The 2pπ level of C⁵⁺ beside an antiproton at R = 2 bohr

An electron in ℝ³ has H = −½Δ − 6/r_A + 1/r_B in atomic units, with A and B fixed 2 apart. In ξ = (r_A+r_B)/2 and η = (r_B−r_A)/2, 2pπ has axial angular momentum m = 1, no node in ξ and no node in η. We enclose the 2pπ eigenvalue E.

Bounds are rounded outwards (lower ones down, upper ones up). Gaps and percentages come from the printed numbers, unless stated otherwise.

At R = 0 the level is the 2p state of charge 5, at −25/8. At large R, 2pπ becomes A's n = 2 parabolic state with n₁ = 0, n₂ = 0, at −9/2. The multipole series −9/2 + 1/R − 1/(6R³) estimates −4.0208, without proof.

With E = −(1/2)p², 2r_Ar_B(H−E) splits into
X = −∂(ξ²−1)∂ + 1/(ξ²−1) + p²(ξ²−1) − 10ξ on ξ > 1 and Y = −∂(1−η²)∂ + 1/(1−η²) + p²(1−η²) − 14η on |η| < 1.
Let α be X's lowest eigenvalue, and β Y's lowest. Both grow with p, and they cancel at the p of 2pπ. So any p and λ with α ≥ λ ≥ −β prove E ≥ −(1/2)p², and the reverse inequalities prove the reverse.

For a lower bound take p = 2.85 and λ = −0.1, and put ν = 10/2p = 100/57 and x = 5.7(ξ−1). Expand in Laguerre functions, f = √x e^(−x/2) Σ cₖLₖ⁽¹⁾(x), whose squared norms go as the binomials C(k+1,1). X is the diagonal 11.4(k+1) − ν(ν−1) − 10, plus D†D with D = x d/dx + x/2 − 43/57, minus 2.85/(x+11.4). D†D is a sum of squares that link neighbouring k. The last term is −1/4 plus more squares, since f²x/(x+11.4) is the minimum of (f−d)² + xd²/11.4 over a second series d with coefficients dₖ. Dropping the squares that reach k ≥ 2 can only lower X + 0.1. It leaves a diagonal tail ≥ 22.7 and this form, exact in the proof and rounded here:
−0.07348c₀² + 22.65c₁² + (0.2544c₀ + 2c₁)² + 0.25(c₀ − d₀)² + 0.5(c₁ − d₁)² + 0.04386(d₀ − d₁)².
Gaussian elimination, here and below on the exact form, gives the pivots 0.294 (d₀), 0.0285 (c₀), 0.489 (d₁), 18.0 (c₁). Each negative one counts an eigenvalue under λ, and with no negative pivot, α ≥ −0.1.

On series Σ (2l+1)uₗPₗ⁽¹⁾(η) of associated Legendre functions, Y − 0.1 has the form Σ C(l+1,2)[(2l+1)(l²+l−14.1)uₗ² + 14(l+2)(uₗ−uₗ₊₁)² + 8.1225(l+2)(l+3)(uₗ−uₗ₊₂)²/(2l+3)]. Dropping the squares that reach l ≥ 7 leaves a tail ≥ 41.9 and this symmetric 6×6 band matrix:
l | diagonal | to l+1 | to l+2 | pivot
1 | 25.19 | −42 | −19.49 | 25.2
2 | 158.1 | −168 | −69.62 | 88.1
3 | 681.7 | −420 | −162.5 | 210
4 | 2171 | −840 | −310.1 | 525
5 | 5096 | −1470 | – | 1820
6 | 9397 | – | – | 6483
With no negative pivot, β ≥ 0.1 and E ≥ −(1/2)(2.85)² ≥ −4.062.

For an upper bound keep every square, but set the coefficients with k ≥ 2 or l ≥ 7 to zero, which can only raise α and β. At p = 2.83, λ = −0.15 and ν = 500/283, X + 0.15 gives
−0.1347c₀² + 22.37c₁² + (0.2668c₀ + 2c₁)² + 2(−0.7332c₁)² + 0.25(c₀ − d₀)² + 0.5(c₁ − d₁)² + 0.04417(d₀ − d₁)² + 0.1325d₁²,
which is about −0.019 at (d₀, c₀, d₁, c₁) = (1, 1, 0, 0), so α < −0.15. Y − 0.15 gives Σ C(l+1,2)[(2l+1)(l²+l−14.15)uₗ² + 14(l+2)(uₗ−uₗ₊₁)² + 8.0089(l+2)(l+3)(uₗ−uₗ₊₂)²/(2l+3)], which is about −3524 at (u₁, u₂, u₃, u₄, u₅, u₆) = (200, 101, 39, 12, 3, 1). So β < 0.15 and E < −4.004.

Keeping N Laguerre and L Legendre terms, and tuning p, gives these bounds on E. The spreads are the distances between the two bounds on α, and on β, at the true p.
N | L | α spread | β spread | lower | upper | gap/(−E) | time
0 | 0 | – | – | −15.4 | none | – | 7 ms
2 | 2 | 0.0007 | 12 | −11.3 | −3.1 | 204% | 10 ms
2 | 4 | 0.0007 | 2 | −4.77 | −3.97 | 20% | 20 ms
2 | 6 | 0.0007 | 0.02 | −4.0314 | −4.0231 | 0.21% | 20 ms
2 | 8 | 0.0007 | 7×10⁻⁵ | −4.02389 | −4.02362 | 0.0067% | 20 ms
3 | 10 | 1×10⁻⁵ | 9×10⁻⁸ | −4.0236605 | −4.0236557 | 0.00012% | 10 ms
4 | 10 | 5×10⁻⁷ | 9×10⁻⁸ | −4.02365666 | −4.02365645 | 5.2×10⁻⁶% | 10 ms
The first row, with no squares, solves 4p + 5/p − 25/p² = 22.25. With long cuts but one whole group of squares omitted, the bound is −6.67 without p²(1−η²) (66% too low), −6.12 without 14(1−η) (52% too low), −4.045 without D†D (0.53% too low) and −4.037 without the differences of the dₖ (0.33% too low). The estimate −4.0208 was 0.071% too high.

Uncertified, the eigenfunctions of X and Y for 2pπ have ⟨ξ⟩ = 1.365, ⟨ξ²⟩ = 1.931, ⟨η⟩ = 0.707 and ⟨η²⟩ = 0.541. So ⟨1/r_A⟩ = (1.365 + 0.707)/(1.931 − 0.541) = 1.49, ⟨1/r_B⟩ = (1.365 − 0.707)/(1.931 − 0.541) = 0.473. Their unrounded values give ⟨−½Δ⟩ = 4.45 and, by the virial theorem, dE/dR = −0.21.

Changing B's charge at R = 2, cuts that reach a gap of 0.01% before rounding give:
Z_B | p | N | L | E
0 | 3.0 | 2 | 8 | [−4.5003, −4.4999]
−0.25 | 3.0 | 2 | 8 | [−4.3807, −4.3803]
−0.5 | 2.9 | 2 | 8 | [−4.2614, −4.2610]
−0.75 | 2.9 | 2 | 8 | [−4.1425, −4.1421]
−1 | 2.8 | 2 | 8 | [−4.0239, −4.0236]
−1.25 | 2.8 | 2 | 8 | [−3.9057, −3.9054]
−1.5 | 2.8 | 2 | 8 | [−3.7878, −3.7875]
The lowest m = 1 level is concave in Z_B, with slope −⟨1/r_B⟩, so the chords beside −1 prove 0.471 ≤ ⟨1/r_B⟩ ≤ 0.476.